Barta and Temple with polynomials for a Coulomb-plus-linear potential in a disc

(a) A particle in the unit disc, with ψ = 0 on the boundary, has H = −∇² + V with V = 2r − 1/r (ħ²/2m = 1). E₀ is its lowest energy with angular momentum ℓ = 1. Enclose E₀.
(b) As in (a), with V = 2r − 4/r.

Bounds are rounded outwards (lower ones down, upper ones up), the second level without V is rounded down, and energy variances are rounded up. Gaps and percentages come from the rounded numbers as printed.

(a) Writing ψ = re^(iθ)f(r) makes f a radial function in 4 dimensions, with ∇²f = f″ + 3f′/r and weight r³.

If f > 0 inside, Barta's inequality gives E₀ ≥ inf U, where U = Hf/f.

For f = (1 − r)(1 − r/2) = 1 − 3r/2 + r²/2, Hf = 7/(2r) − 5/2 + 3r/2 − 3r² + r³, and
  r(2 − r)(1 − r)(U − 12) = 7 − 29r + 39r² − 18r³ + 2r⁴ = (r − 3/5)²[(1 − r)(68/5 − 2r) + 4051/700] + (121/700)(r − 19/55)² ≥ 0
so E₀ ≥ 12.

For f = (1 − r)(1 + r/3 − 2r²/3) = 1 − 2r/3 − r² + 2r³/3, Hf = 1/r + 26/3 − 7r − 2r² − 2r³ + 4r⁴/3, and
  r(1 + r)(3 − 2r)(U − 64/5) = 3 − 47r/5 − 24r²/5 + 138r³/5 − 4r⁴ = r(r − 1/2)²(118/5 − 4r) + (99/5)(r − 17/44)² + 39/880 ≥ 0
so E₀ ≥ 64/5 = 12.8.

Without V the second level of this sector is j² > 49, with j the second zero of the Bessel function of order 1. As for hydrogen, −(1/20)∇² − 1/r ≥ −(1/3)²/(1/20) = −20/9, which leaves 19/20 of the kinetic energy. As
  V + 1/r = 2r ≥ 0
H's second level is E₁ ≥ 931/20 − 20/9 > 44 = ρ. If E₁ ≥ ρ, then (H − E₀)(H − ρ) ≥ 0, so a state of mean energy η < ρ and variance σ² gives Temple's bounds η − σ²/(ρ − η) ≤ E₀ ≤ η.

For f = 1 − 2r/3 − r² + 2r³/3, (H − 14)f = 1/r − 16/3 + 7r/3 + 12r² − 34r³/3 + 4r⁴/3. Averaging over the normalized measure, ⟨rⁿ⟩ = 4/(n + 4). Then
  ‖f‖² = ⟨1 − 4r/3 − 14r²/9 + 8r³/3 + r⁴/9 − 4r⁵/3 + 4r⁶/9⟩ = 1 − 16/15 − 28/27 + 32/21 + 1/18 − 16/27 + 8/45 = 23/378
  (f, (H − 14)f) = ⟨1/r − 6 + 44r/9 + 148r²/9 − 227r³/9 − 14r⁴/9 + 166r⁵/9 − 80r⁶/9 + 8r⁷/9⟩ = 4/3 − 6 + 176/45 + 296/27 − 908/63 − 7/9 + 664/81 − 32/9 + 32/99 = −557/31185
  ‖(H − 14)f‖² = ⟨1/r² − 32/(3r) + 298/9 − 8r/9 − 1307r²/9 + 1616r³/9 + 692r⁴/9 − 2392r⁵/9 + 1444r⁶/9 − 272r⁷/9 + 16r⁸/9⟩ = 2 − 128/9 + 298/9 − 32/45 − 2614/27 + 6464/63 + 346/9 − 9568/81 + 2888/45 − 1088/99 + 16/27 = 2108/31185
so η = 14 + (−557/31185)/(23/378) = 52016/3795 and σ² = (2108/31185)/(23/378) − (1114/3795)² < 1.03. Thus E₀ ≥ 52016/3795 − 1.03/(44 − 52016/3795) > 13.672.

So 13.672 ≤ E₀ ≤ 13.707, a gap of 0.24% of the kinetic energy (14.7). Numerically (uncertified) E₀ ≈ 13.6922. On the same scale the lower bounds 12.000, 12.800 and 13.672 miss it by 12%, 6.1% and 0.14%, and the upper by 0.10%.

(b) For f = (1 − r)(1 − 3r/5) = 1 − 8r/5 + 3r²/5, Hf = 4/(5r) + 8/5 − 2r/5 − 16r²/5 + 6r³/5, and
  r(5 − 3r)(U − 79/12) = 4 − 251r/12 + 119r²/4 − 6r³ = (r − 2/5)²(499/20 − 6r) + 1/125 + r/300 ≥ 0
so E₀ ≥ 79/12 > 6.5833.

As for hydrogen, −(1/5)∇² − 4/r ≥ −(4/3)²/(1/5) = −80/9, which leaves 4/5 of the kinetic energy. As
  V + 4/r = 2r ≥ 0
H's second level is E₁ ≥ 196/5 − 80/9 > 30 = ρ.

For f = 1 − 8r/5 + 3r²/5, (H − 7)f = 4/(5r) − 27/5 + 54r/5 − 37r²/5 + 6r³/5. Averaging over the normalized measure, ⟨rⁿ⟩ = 4/(n + 4). Then
  ‖f‖² = ⟨1 − 16r/5 + 94r²/25 − 48r³/25 + 9r⁴/25⟩ = 1 − 64/25 + 188/75 − 192/175 + 9/50 = 31/1050
  (f, (H − 7)f) = ⟨4/(5r) − 167/25 + 498r/25 − 698r²/25 + 488r³/25 − 159r⁴/25 + 18r⁵/25⟩ = 16/15 − 167/25 + 1992/125 − 1396/75 + 1952/175 − 159/50 + 8/25 = 19/5250
  ‖(H − 7)f‖² = ⟨16/(25r²) − 216/(25r) + 1161/25 − 3212r/25 + 4962r²/25 − 864r³/5 + 2017r⁴/25 − 444r⁵/25 + 36r⁶/25⟩ = 32/25 − 288/25 + 1161/25 − 12848/125 + 3308/25 − 3456/35 + 2017/50 − 592/75 + 72/125 = 83/5250
so η = 7 + (19/5250)/(31/1050) = 1104/155 and σ² = (83/5250)/(31/1050) − (19/155)² < 0.521. Thus E₀ ≥ 1104/155 − 0.521/(30 − 1104/155) > 7.0998.

So 7.0998 ≤ E₀ ≤ 7.1226, a gap of 0.15% of the kinetic energy (15.2). Numerically (uncertified) E₀ ≈ 7.11692. On the same scale the lower bounds 6.5833 and 7.0998 miss it by 3.5% and 0.11%, and the upper by 0.037%.